Exactly solvable pieces for the spin-3/2 Heisenberg model on the stacked triangular lattice, J = (1, 1)

Spins 3/2 sit on the infinite stacked triangular lattice (identical layers directly above each other). Its 3D cell has one site (A), and A(1,0,0) is A shifted by (1,0,0) cells. Each cell's four bonds form two symmetry classes:
class 1, J₁ = 1: A–A(1,0,0), A–A(0,1,0), A–A(1,−1,0) (in a layer, making sheets)
class 2, J₂ = 1: A–A(0,0,1) (between layers, making chains)
H = Σ J Sᵢ·Sⱼ counts each bond once, with ħ = 1. Bound the ground-state energy per site, e.

Decimal bounds are rounded outwards (lower ones down, upper ones up). Gaps and percentages come from the printed numbers.

Let cₖ be the mean of ⟨S·S⟩ over class k. The classes have 3 and 1 bonds per site, so e = 3c₁ + c₂. An operator inequality on a small piece, averaged over its symmetry copies, constrains c₁ and c₂ in any state. Minimizing e under such constraints gives a lower bound. A piece's sites are numbered as listed, and a sum of spins shares its letter with its quantum number.

Single bonds allow −15/4 ≤ c₁, c₂ ≤ 9/4, so e ≥ −15, with the optimum c = (−15/4, −15/4).

Stars.
(a) On the eight-arm star {A, A(1,0,0), A(−1,0,0), A(0,1,0), A(0,−1,0), A(0,0,1), A(0,0,−1), A(1,−1,0), A(−1,1,0)}, K = S₂+…+S₉ and T = S₁+K give S₁·K = (1/2)T(T+1) − (1/2)K(K+1) − 15/8, with minimum −39/2 at (K, T) = (12, 21/2) (next −18 at (11, 19/2), then −33/2 at (10, 17/2)). Its bonds 1–2, 1–3, 1–4, 1–5, 1–8, 1–9 (class 1) and 1–6, 1–7 (class 2) give 6c₁ + 2c₂ ≥ −39/2, which the last optimum's −30 violates.
By (a), e = (1/2)(6c₁ + 2c₂) ≥ −39/4, now at c = (−5/2, −9/4).

Simplices.
(b) On the triangle {A, A(1,0,0), A(0,1,0)}, T = S₁+S₂+S₃ gives S₁·S₂ + S₁·S₃ + S₂·S₃ = (1/2)T(T+1) − 45/8, with minimum −21/4 at T = 1/2 (next −15/4 at 3/2, then −5/4 at 5/2). Its three bonds of class 1 give 3c₁ ≥ −21/4, which the last optimum's −15/2 violates.
The new optimum also rests on a piece of an earlier kind.
(c) On the two-arm star {A, A(0,0,1), A(0,0,−1)}, K = S₂+S₃ and T = S₁+K give S₁·K = (1/2)T(T+1) − (1/2)K(K+1) − 15/8, with minimum −6 at (K, T) = (3, 3/2) (next −9/2 at (2, 1/2), then −7/2 at (3, 5/2)). Its two bonds of class 2 give 2c₂ ≥ −6, which the last optimum's −9/2 satisfies.
By (c) and (b), e = (1/2)(2c₂) + (3c₁) ≥ −3 − 21/4 = −33/4, now at c = (−7/4, −3).

Complete multipartite pieces gain nothing, as c = (−7/4, −3) still satisfies both inequalities kept for these pieces: 4c₁ ≥ −12, from equal weights on the square {A, A(1,0,0), A(0,1,0), A(1,−1,0)} (opposite corners first); and 2c₁ + 2c₂ ≥ −12, from equal weights on the square {A, A(1,0,1), A(1,0,0), A(0,0,1)} (opposite corners first).

Pieces with weighted inner bonds.
(d) On the 5-site piece {A, A(0,0,1), A(0,0,−1), A(1,0,0), A(0,1,0)}, K = S₄+S₅, L = S₂+S₃+K and T = S₁+L give 4S₁·L + 3S₄·S₅ = 2T(T+1) − 2L(L+1) + (3/2)K(K+1) − 75/4, with minimum −153/4 at (K, L, T) = (1, 4, 5/2) and (2, 5, 7/2) (next −141/4 at (0, 3, 3/2) and (3, 6, 9/2)). Its bonds 1–4, 1–5, 4–5 (class 1) and 1–2, 1–3 (class 2), counted with their weights, give 11c₁ + 8c₂ ≥ −153/4, which the last optimum's −173/4 violates.
(e) On the 9-site piece {A, A(0,0,1), A(0,0,−1), A(1,0,0), A(0,1,0), A(−1,0,0), A(−1,1,0), A(0,−1,0), A(1,−1,0)}, K = S₄+S₅, L = S₆+S₇, M = S₈+S₉, N = S₂+S₃+K+L+M and T = S₁+N give 4S₁·N + 3S₈·S₉ + 3S₆·S₇ + 3S₄·S₅ = 2T(T+1) − 2N(N+1) + (3/2)M(M+1) + (3/2)L(L+1) + (3/2)K(K+1) − 165/4, with minimum −267/4 at (K, L, M, N, T) = (1, 1, 1, 6, 9/2), (1, 1, 2, 7, 11/2), (1, 2, 2, 8, 13/2) and (2, 2, 2, 9, 15/2) (next −255/4), up to swapping like groups of sites. Its nine class-1 and two class-2 bonds, counted with their weights, give 33c₁ + 8c₂ ≥ −267/4, which the last optimum's −327/4 violates.
By (d) and (e), e = (9/176)(11c₁ + 8c₂) + (13/176)(33c₁ + 8c₂) ≥ −1377/704 − 3471/704 = −303/44, now at c = (−57/44, −3).

Trial states give upper bounds.
Point the spins in a plane, and turn them by 120°, 240° and 180° per cell along the three axes. Then c₁ = (9/4)cos 120° and c₂ = (9/4)cos 180°, so e ≤ −45/8 = −5.625.
Put A up, reversing with each step along the second or third axis. Then 2 of 3 and 1 of 1 bonds are antiparallel, so c = (−3/4, −9/4) and e ≤ −9/2 = −4.5.
On each antiparallel bond, with i up and j down, now apply exp(−2iθ SˣᵢSʸⱼ), and write s = sin θ, u = cos θ. These gates commute, and a partner of spin S shortens a site's mean spin by u^(2S). Summing 2S over a site's partners gives m = 18. With g = uᵐ⁻¹, a gated bond's ⟨S·S⟩ is multiplied by gᵢgⱼ + s(gᵢ + gⱼ), and any other's by u^(2S) for each partner that its ends don't share:
  c₁ = (3/4)u²⁴ − (3/2)u³⁴ − 3su¹⁷
  c₂ = −(9/4)u³⁴ − (9/2)su¹⁷
At s = 0.07, c ≈ (−0.87417, −2.37186) and e ≤ −4.9943.

Each row keeps the pieces above it, except in the last column. Gaps run from the exact fractions above to the −45/8 of the coplanar state, relative to its magnitude.
pieces added | inequalities kept for these pieces (the strongest for each left side) | e ≥ | gap | e ≥ from these and single bonds
single bonds | 4 | −15.0000 | 167% | −15.0000
stars | 6 | −9.7500 | 73% | −9.7500
simplices | 1 | −8.2500 | 47% | −9.0000
complete multipartite pieces | 2 | −8.2500 | 47% | −12.0000
pieces with weighted inner bonds | 27 | −6.8864 | 22% | −6.8864
The last column also rests on:
  for simplices, e = c₂ + (3c₁) ≥ −15/4 − 21/4 = −9
  for complete multipartite pieces, e = (1/2)(4c₁) + (1/2)(2c₁ + 2c₂) ≥ −6 − 6 = −12
Of the inequalities kept in all rows together, 29 aren't printed above, as no bound in the table needs them.

So −6.8864 ≤ e ≤ −5.6250. The coplanar state, with c = (−9/8, −9/4), leaves slack 63/8 in (d) and 93/8 in (e). Multiplied by 9/176 and 13/176, that is 32% and 68% of the gap of 111/88. With e ≤ −45/8, single bonds and the lettered inequalities force −1.750 ≤ c₁ ≤ −0.875; −3.000 ≤ c₂ ≤ −0.375.

Varying J₂ alone also uses:
  33c₁ ≥ −195/4, from weights 4 (1–2, 1–3, 1–4, 1–5, 1–6, 1–7) and 3 (2–3, 4–5, 6–7) on the three-triangle windmill {A, A(1,0,0), A(0,1,0), A(−1,0,0), A(−1,1,0), A(0,−1,0), A(1,−1,0)}
The bound is then a broken line:
J₂ | optimal c | e ≥
0 to 8/11 | (−65/44, −9/4) | −195/44 − (9/4)J₂
8/11 to 2 | (−57/44, −3) | −171/44 − 3J₂